A donor in a flat parabolic wire and a perpendicular magnetic field

The confinement has ω_x = 0.5, and B = 2 lies along z. In effective atomic units and without spin, H = ½(p + A)² + 0.125x² − 1/r, with A = (0, 2x). Enclose E, the second level with odd parity under (x, y) → (−x, −y), in the 2D continuum.

Bounds, including intermediate ones, are rounded outwards (lower ones down, upper ones up), and each ε up to which W ≥ 0 is proved is rounded down. Gaps and percentages come from the printed numbers.

Expanded, H = H₀ − 1/r with H₀ = ½p² + 2.125x² + 2x p_y. Its normal modes have Ω⁴ − 4.25Ω² = 0, or Ω = 0 and 2.062. So its spectrum in the sector starts at E₀ ≈ 1.031.

Giving 0.027p² to the attraction puts its level n = 3/2 at −(2/9)/0.054. Then H₀ − 0.027p² has Ω⁴ − 4.0205Ω² = 0, or Ω = 0 and 2.005, so it's at least 1.0025. Together, E ≥ −3.1128.

To prove E ≥ ε, show that H − ε has at most one negative eigenvalue. For a share t of the kinetic energy, write H − ε = [t(p² + λ²)/2 − 1/r] + W. The bracket is diagonal in the Sturmians, which are Coulomb functions with the common exponent λ and ⟨1/r⟩ = 1. Its entries are tλn − 1, with n = radial nodes + |m| + ½, so only the first few are negative. If W ≥ 0, then W ≥ WP(PWP)⁻¹PW for any projector P (Aronszajn), and with P on a few Sturmians that leaves a finite matrix. For one function φ, with w = ⟨s, Wφ⟩ on each Sturmian s, the determinant changes sign, so that one negative eigenvalue is lifted, if ⟨φ, Wφ⟩ + Σw²/(tλn − 1) < 0. Sturmians left out of a table have w = 0.

Take t = 0.045, λ = 10 and ε = −1.3. Then H₀ − 0.0225p² has Ω⁴ − 4.05875Ω² = 0, or Ω = 0 and 2.0146, so it's at least 1.0073. That is at least ε + tλ²/2 = 0.95, so W ≥ 0. For the single Sturmian φ with n, m = 3/2, 1,
  Wφ = [14.325/r − 48.7 + 2.125x² + 2x p_y]φ.
The table has each operator's element between s and φ at λ = 1. By scaling, w is their sum with the weights −48.7/10 = −4.87, 2.125/10³ = 0.002125 and 2/10 = 0.2, plus 14.325 for s = φ.
s (n, m) | overlap | x² | x p_y | w | tλn − 1 | w²/(tλn − 1)
3/2, 1 | 3/2 | 15/4 | 3/4 | 7.178 | −0.325 | −158.5
3/2, −1 | 0 | 15/8 | 0 | 0.003984 | −0.325 | −4.9e-5
5/2, 1 | −√3/2 | −15√3/4 | −√3/4 | 4.117 | 0.125 | 135.6
5/2, −1 | 0 | −15√3/8 | √3/4 | 0.07970 | 0.125 | 0.051
7/2, 1 | 0 | 15√6/8 | 0 | 0.009760 | 0.575 | 1.7e-4
7/2, −1 | 0 | 15√6/16 | −√6/8 | −0.05636 | 0.575 | 0.0055
7/2, 3 | 0 | 21√10/16 | 3√10/8 | 0.2460 | 0.575 | 0.1052
9/2, 1 | 0 | −3√10/8 | 0 | −0.002520 | 1.025 | 6.2e-6
9/2, −1 | 0 | −3√10/16 | 0 | −0.001260 | 1.025 | 1.5e-6
9/2, 3 | 0 | −3√70/16 | 0 | −0.003334 | 1.025 | 1.1e-5
The last column and ⟨φ, Wφ⟩ = 7.178 add up to −16 < 0. That lifts one of the two negative eigenvalues, so E ≥ −1.3.

Now P takes all Sturmians with n ≤ N. The upper bound is Rayleigh–Ritz's in the same shells, with its own λ, and both are checked in interval arithmetic.
N | functions | λ | t | lower | upper | gap/binding | seconds, given λ
3/2 | 2 | 9 | 0.05 | −1.1 | 3.2 | 9.8 | 0.02
5/2 | 4 | 6.5 | 0.052 | −0.10 | 3.0 | 7.1 | 0.03
7/2 | 8 | 5 | 0.052 | 0.35 | 1.35 | 2.3 | 0.03
11/2 | 18 | 4 | 0.0542 | 0.565 | 0.86 | 0.67 | 0.06
15/2 | 32 | 4 | 0.053 | 0.579 | 0.691 | 0.26 | 0.03
21/2 | 60 | 4 | 0.0523 | 0.5850 | 0.613 | 0.064 | 0.06
29/2 | 112 | 4 | 0.0519 | 0.5878 | 0.5942 | 0.015 | 0.1
41/2 | 220 | 4 | 0.0515 | 0.59166 | 0.592389 | 0.0017 | 0.3
57/2 | 420 | 5 | 0.033 | 0.5923429 | 0.59235157 | 2.0e-5 | 0.5
73/2 | 684 | 6 | 0.023 | 0.592351318 | 0.592351378 | 1.4e-7 | 1
With E₀ ≈ 1.0307764064, the binding energy obeys 0.438425028 ≤ E₀ − E ≤ 0.438425089, and relative gaps use its lower end. The earlier lower bounds fall short of the best upper one by 845% (shared kinetic energy) and 432% (one-function projection). For a host like InP (mass 0.08, permittivity 12.5) the energy unit is 13.9 meV, so this level lies about 6.09 meV below E₀ at 19.3 T.

Keeping only the lowest angular momenta, at N = 41/2 and the same λ, with t searched afresh:
max abs(m) | its weight in ψ at N = 73/2 (uncertified) | lower | upper
1 | 0.4688 | none found | 2.479
3 | 0.4343 | 0.562 | 0.85
5 | 0.0790 | 0.5824 | 0.661
7 | 0.0140 | 0.5867 | 0.616
9 | 0.0029 | 0.5893 | 0.6008

At N = 41/2 and λ = 4, a small t leaves more Sturmians with tλn < 1, and a large t makes W ≥ 0 fail sooner:
t | 1/(tλ) | W ≥ 0 is proved up to ε = | lower
0.005 | 50.0 | 0.9881 | none found
0.01 | 25.0 | 0.9456 | none found
0.03 | 8.33 | 0.7751 | 0.5898
0.0515 | 4.85 | 0.5918 | 0.59166
0.053 | 4.72 | 0.5790 | 0.5790

The best Ritz function's moments (uncertified) are ⟨1/r⟩ ≈ 0.549, ⟨x²⟩ ≈ 0.915, ⟨y²⟩ ≈ 3.45 and ⟨L_z⟩ ≈ −1.19.

Other levels, bounded the same way:
sector | level | lower | upper | level − E ≥ | ≤
even m | 1 | −1.81806 | −1.81804 | −2.41042 | −2.41039
odd m | 1 | 0.12665 | 0.12666 | −0.46571 | −0.46569

Varying B:
B | E₀ | binding at least | at most
0.7 | 0.4301 | 0.19248 | 0.19258
1.4 | 0.7433 | 0.33148 | 0.33150
2 | 1.031 | 0.43842 | 0.43843
2.8 | 1.422 | 0.56006 | 0.56008